A lower bound from overlapping impurity models for a 15-site piece of the square lattice in the Hubbard model

The sites, with one orbital each, lie on a square grid:

         1   2
     3   4   5   6       7   8
 9  10  11      12  13  14  15

The 17 nearest-neighbour bonds are 1–2, 3–4–5–6, 7–8, 9–10–11, 12–13–14–15, 1–4, 2–5, 3–10, 4–11, 6–12, 7–14 and 8–15. The Hamiltonian is H = −t Σ hᵢⱼ + U Σ nᵢ↑nᵢ↓, where hᵢⱼ = Σσ (c†ᵢσ cⱼσ + h.c.) hops along a bond. Here t = 1 and U = 2, so energies are in units of t.

We bound E₀, the lowest energy of this finite lattice model with 15 electrons, by writing H as small impurity models plus free electrons.

Bounds are rounded outwards (lower ones down, upper ones up). Gaps and their percentages come from the printed numbers.

The one-electron levels are ±2.555, ±2.190, ±1.755, ±1.376, ±0.680, ±0.487 and 0 (three times), so 15 free electrons leave an open shell, with three in the three orbitals at 0. The best determinant found gives −11.577 and a matrix-product state of bond dimension 320 gives E₀ ≤ −12.335. The difference, 0.758, serves as the correlation energy.

Let P be the spin-summed density matrix of free electrons at a temperature τ. For τ = 0.5, the best of seven tried for single sites, the chemical potential is 0.00 and the occupations, each rounded from its full value, are 1.99, 1.98, 1.94, 1.88, 1.59, 1.45, 1.00 (×3), 0.55, 0.41, 0.12, 0.06, 0.02 and 0.01. In P, site i is tied to just one other orbital, its bath fᵢ ∝ Σ Pᵢⱼcⱼ over j ≠ i. Since 2n↑n↓ = (n − 1)² + (n − 1), we take from H, for each site, the two-orbital piece (nᵢ − 1)² − vΣσ(c†ᵢσfᵢσ + h.c.), with fᵢ normalized. What remains has no interaction, and the lowest energies of all the parts add up to a lower bound, although the fᵢ overlap. A piece's lowest energy is 0.5 − √(0.25 + 4v²). Below, fᵢ is row i of 100P, rounded and without its smallest entries, for the first of the equivalent sites; v is tuned; and the slack is the piece's mean in the symmetry-averaged trial state less its bound.

sites | fᵢ ∝ | v | energy ≥ | slack
1 | 54c₂ + 41c₄ − 15c₆ − 10c₁₀ + 4c₁₃ | 0.34 | −0.3441 | 0.105
2 | 54c₁ + 45c₅ − 12c₃ − 12c₁₁ − 7c₁₂ + 6c₉ | 0.41 | −0.4605 | 0.087
3, 11 | 44c₁₀ + 43c₄ − 12c₂ − 4c₆ | 0.23 | −0.1795 | 0.132
4 | 43c₃ + 43c₁₁ + 41c₁ + 35c₅ − 16c₉ − 5c₁₂ | 0.48 | −0.5825 | 0.103
5 | 54c₆ + 45c₂ + 35c₄ − 9c₁₃ − 8c₁₀ | 0.4 | −0.4434 | 0.121
6 | 56c₁₂ + 54c₅ − 15c₁ − 9c₁₄ − 4c₃ + 4c₈ − 4c₁₁ | 0.52 | −0.6540 | 0.064
7, 15 | 51c₈ + 42c₁₄ − 6c₁₂ | 0.25 | −0.2072 | 0.117
8 | 51c₇ + 51c₁₅ − 17c₁₃ + 4c₆ | 0.35 | −0.3603 | 0.100
9 | 60c₁₀ − 16c₄ + 6c₂ | 0.3 | −0.2811 | 0.054
10 | 60c₉ + 44c₃ + 44c₁₁ − 10c₁ − 8c₅ | 0.59 | −0.7816 | 0.070
12 | 57c₁₃ + 56c₆ − 7c₂ − 6c₇ − 6c₁₅ − 5c₄ | 0.43 | −0.4948 | 0.107
13 | 57c₁₂ + 53c₁₄ − 17c₈ − 9c₅ + 4c₁ | 0.53 | −0.6721 | 0.064
14 | 53c₁₃ + 42c₇ + 42c₁₅ − 9c₆ | 0.38 | −0.4098 | 0.122

The 15 pieces add up to at least −6.2576. H's one-body matrix less theirs has eigenvalues e = ±1.539, ±1.302, ±0.711, ±0.396, ±0.037, ±0.003 and 0 (three times), and the remainder is Σ e(n − 1) over those orbitals. With 15 electrons Σ e(n − 1) is at least −7.977, so E₀ ≥ −7.977 − 6.2576 = −14.2346. The 15 pieces' slacks add up to 1.495, which is 79% of the 1.8996 between this and the upper bound.

With P unrounded, τ sets how far the baths reach. A piece can also be a bond with its baths (orthogonalized to it and each other), any one-body terms and tuned shares of U. Each bound is found and verified in about 0.3 s for sites and 1.8 s for bonds, and gaps are shares of the correlation energy.

τ | neighbours' share of Σ Pᵢⱼ², i ≠ j | E₀ ≥ from 15 sites | gap | E₀ ≥ from 17 bonds | gap
0.1 | 86% | −14.413 | 274% | −13.468 | 149%
0.2 | 88% | −14.310 | 261% | −13.389 | 139%
0.3 | 92% | −14.211 | 247% | −13.281 | 125%
0.5 | 96% | −14.201 | 246% | −13.137 | 106%
0.7 | 98% | −14.338 | 264% | −13.089 | 99%
1 | 99% | −14.543 | 291% | −13.110 | 102%
2 | 99.9% | −14.787 | 323% | −13.202 | 114%

Without baths, the bounds and gaps are −18.087 (759%) for sites, −16.524 (553%) for bonds, −14.994 (351%) for triples and −13.539 (159%) for connected sets of four. At best, −13.089 ≤ E₀ ≤ −12.335. At other U, the best of those temperatures give:

U | best determinant | E₀ ≤ | τ | E₀ ≥ from sites | gap | τ | E₀ ≥ from bonds | gap
0.5 | −16.371 | −16.433 | 0.1 | −16.916 | 779% | 0.2 | −16.682 | 402%
1 | −14.683 | −14.924 | 0.2 | −15.889 | 400% | 0.5 | −15.410 | 202%
4 | −7.488 | −8.710 | 1 | −11.480 | 227% | 1 | −9.601 | 73%
8 | −4.109 | −5.185 | 2 | −7.617 | 226% | 2 | −5.850 | 62%